The saturation field of the spin-3/2 XXZ chain with biquadratic exchange

Each site n ∈ ℤ has a spin Sₙ of length 3/2 (ħ = 1), and

H = H₀ − h Sᶻ_total, with H₀ = Σₙ [SˣₙSˣₙ₊₁ + SʸₙSʸₙ₊₁ + 2 SᶻₙSᶻₙ₊₁ − 0.2 (Sₙ·Sₙ₊₁)²].

Bracket h_sat, the least h at which the polarized state is a ground state.

Bounds and percentage ranges are rounded outwards (lower ends down, upper ends up). Excesses come from the printed numbers.

The polarized state has ⟨H₀⟩ = 2 × 9/4 − 0.2 × 81/16 = 3.4875 per site. A magnon (one spin lowered by a step) of momentum k costs h + T(k), with T(k) = −5.1 + 2.1 cos k.

With u = cos k, h + T = h + 2.1u − 5.1. This is h − 3 at k = 0 and h − 7.2 at k = π. Over all k, the largest root in h occurs at k = π. Below it a magnon lowers the energy, so h_sat ≥ h₁ = 7.2, where h + T = 2.1(u + 1).

N magnons that change H₀ by E prove h_sat ≥ −E/N. A site named twice is lowered twice. On Bloch sums of the magnon pairs S₁S₁, S₁S₂, S₁S₃ and S₁S₄ with momentum 0, H₀ changes by [[−12.6, 2.2√3, 0, 0], [2.2√3, −9.3, 2.1, 0], [0, 2.1, −10.2, 2.1], [0, 0, 2.1, −10.2]], with lowest level at most −15.4319, so h_sat ≥ 7.7159, above h₁. Each row below limits the span from the first magnon to the last, in sites, which cramps the larger N.

N | greatest span | states | momentum | mean span | h_sat ≥ | above h₁?
2 | 48 | 49 | 0 | 0.6 | 7.7241 | yes
3 | 24 | 325 | π | 2.2 | 7.6420 | yes
4 | 12 | 454 | 0 | 6.6 | 7.6947 | yes
5 | 8 | 478 | π | 5.2 | 7.6291 | yes
6 | 6 | 392 | 0 | 4.6 | 7.4526 | yes

The two magnons favour S₁S₁ (57%), S₁S₂ (32%) and S₁S₃ (8.0%), with the rest spread over other configurations.

From above, H is the sum of the translates of

K = Sˣ₁Sˣ₂ + Sʸ₁Sʸ₂ + 2 Sᶻ₁Sᶻ₂ − (1/5) (S₁·S₂)² − h[(1/2) (Sᶻ₁ + Sᶻ₂)],

whose polarized state lies below all its states with 1, 2, 3 and 4 magnons beyond h ≈ 7.200, 8.142, 7.647 and 4.071 respectively (no larger number needs more than the highest of these), so h_sat ≤ 8.142. Longer runs of sites, and added terms that cancel between translates, give these upper bounds:

cluster | equal shares | best terms added | excess over 7.7241 | time
S₁S₂ | 8.142 | 8.142 | 5.4% | 0.06 s
S₁S₂S₃ | 10.172 | 7.929 | 2.7% | 0.1 s
S₁…S₄ | 9.527 | 7.831 | 1.4% | 0.3 s

So 7.7241 ≤ h_sat ≤ 7.831, which exceeds h₁ by 7.2 to 8.8%. The lower bound comes from the row with N = 2 and greatest span 48, and the upper from the row S₁…S₄, by separate certificates that are not printed.

With coupling g on (Sₙ·Sₙ₊₁)², and 2, 3 and 4 magnons kept within spans of only 32, 16 and 10 sites, which can understate or hide their binding:

g | h₁ | reached at | from 2 to 4 magnons | best upper bound on S₁…S₄
−0.1 | 8.1 | k = π | not needed | 8.1001
−0.3 | 6.3 | k = π | 7.8428 (N = 3) | 7.9810
−0.4 | 5.4 | k = π | 8.1730 (N = 3) | 8.2840
−0.6 | 3.6 | k = π | 8.8990 (N = 3) | 8.9723
−0.8 | 3 | k = 0 | 9.6493 (N = 3) | 9.7035